Valence bonds for a Heisenberg magnet on a trigonal bipyramid

Site i has spin sᵢ and spin vector Sᵢ (ħ = 1). Enclose the lowest level E₀ of total spin 1/2, for
  (a) H = S₁·S₂ + S₁·S₃ + S₁·S₄ + S₁·S₅ + 2S₂·S₃ + S₂·S₄ + 2S₂·S₅ + 2S₃·S₄ + S₃·S₅, with all spins 1/2
  (b) H = S₁·S₂ + S₁·S₃ + 5S₁·S₄ + 5S₁·S₅ + S₂·S₃ + 5S₂·S₄ + 5S₂·S₅ + 5S₃·S₄ + 5S₃·S₅, with all spins 1/2
  (c) H = S₁·S₂ + S₁·S₃ + 3S₁·S₄ + 3S₁·S₅ + S₂·S₃ + 3S₂·S₄ + 3S₂·S₅ + 3S₃·S₄ + 3S₃·S₅, with all spins 1/2

(a) Let (i j) be the singlet ↑ᵢ↓ⱼ − ↓ᵢ↑ⱼ, and let the unpaired spin point up. A basis is a = (1 2)(3 4), b = (2 3)(4 5), c = (1 2)(4 5), d = (1 4)(2 3), e = (2 5)(3 4). The operator Tᵢⱼ = ½ − 2Sᵢ·Sⱼ is 1 minus the swap, and crossed bonds reduce by (1 3)(2 4) = (1 2)(3 4) + (1 4)(2 3) and (1 3)↑₂ = (1 2)↑₃ + (2 3)↑₁. It turns a, b, c, d, e into
  T₁₂: 2a, −c, 2c, −a, −a
  T₁₃: a + d, b + c, b + c, a + d, −a − b − c − d
  T₁₄: −d, −d, a + b + c + d + e, 2d, a + b + c + d + e
  T₁₅: a + e, b + d, −a − b − d − e, b + d, a + e
  T₂₃: −d, 2b, −b, 2d, −b
  T₂₄: a + d, b + e, −a − b − d − e, a + d, b + e
  T₂₅: −e, −e, a + b + c + d + e, a + b + c + d + e, 2e
  T₃₄: 2a, −e, −a, −a, 2e
  T₃₅: a + c, b + e, a + c, −a − b − c − e, b + e
Here H = 3 + K/2 with K = −T₁₂ − T₁₃ − T₁₄ − T₁₅ − 2T₂₃ − T₂₄ − 2T₂₅ − 2T₃₄ − T₃₅, and
  Ka = −10a − c + d + e
  Kb = −8b + 2e
  Kc = −7c − d − e
  Kd = −2b − c − 11d − e
  Ke = −12e

The characteristic polynomial is x⁵ + 48x⁴ + 912x³ + 8568x² + 39776x + 72960 = (x + 8)(x + 10)(x + 12)(x² + 18x + 76). The factor x² + 18x + 76 first vanishes at −9 − √5 ≈ −11.24. The lowest root is −12. Hence E₀ = −3. The best single pairing, (2 5)(3 4), has −3, and is exact.

(b) Here H = 33/4 + K/2 with K = −T₁₂ − T₁₃ − 5T₁₄ − 5T₁₅ − T₂₃ − 5T₂₄ − 5T₂₅ − 5T₃₄ − 5T₃₅, and
  Ka = −28a − 5c
  Kb = −18b
  Kc = −18c
  Kd = −5b − 28d
  Ke = −8a − 13b − 4c − 4d − 40e

The characteristic polynomial is x⁵ + 132x⁴ + 6804x³ + 171328x² + 2108736x + 10160640 = (x + 18)²(x + 28)²(x + 40). The lowest root is −40. Hence E₀ = −47/4 = −11.75. The best single pairing, (1 5)(2 4), has −15/2, so resonance supplies about 36% of E₀. An eigenvector is 2a + 2b + c + d + 3e.

(c) Here H = 21/4 + K/2 with K = −T₁₂ − T₁₃ − 3T₁₄ − 3T₁₅ − T₂₃ − 3T₂₄ − 3T₂₅ − 3T₃₄ − 3T₃₅, and
  Ka = −18a − 3c
  Kb = −12b
  Kc = −12c
  Kd = −3b − 18d
  Ke = −4a − 7b − 2c − 2d − 24e

The characteristic polynomial is x⁵ + 84x⁴ + 2772x³ + 44928x² + 357696x + 1119744 = (x + 12)²(x + 18)²(x + 24). The lowest root is −24. Hence E₀ = −27/4 = −6.75. The best single pairing, (1 5)(2 4), has −9/2, so resonance supplies about 33% of E₀. An eigenvector is 2a + 2b + c + d + 3e.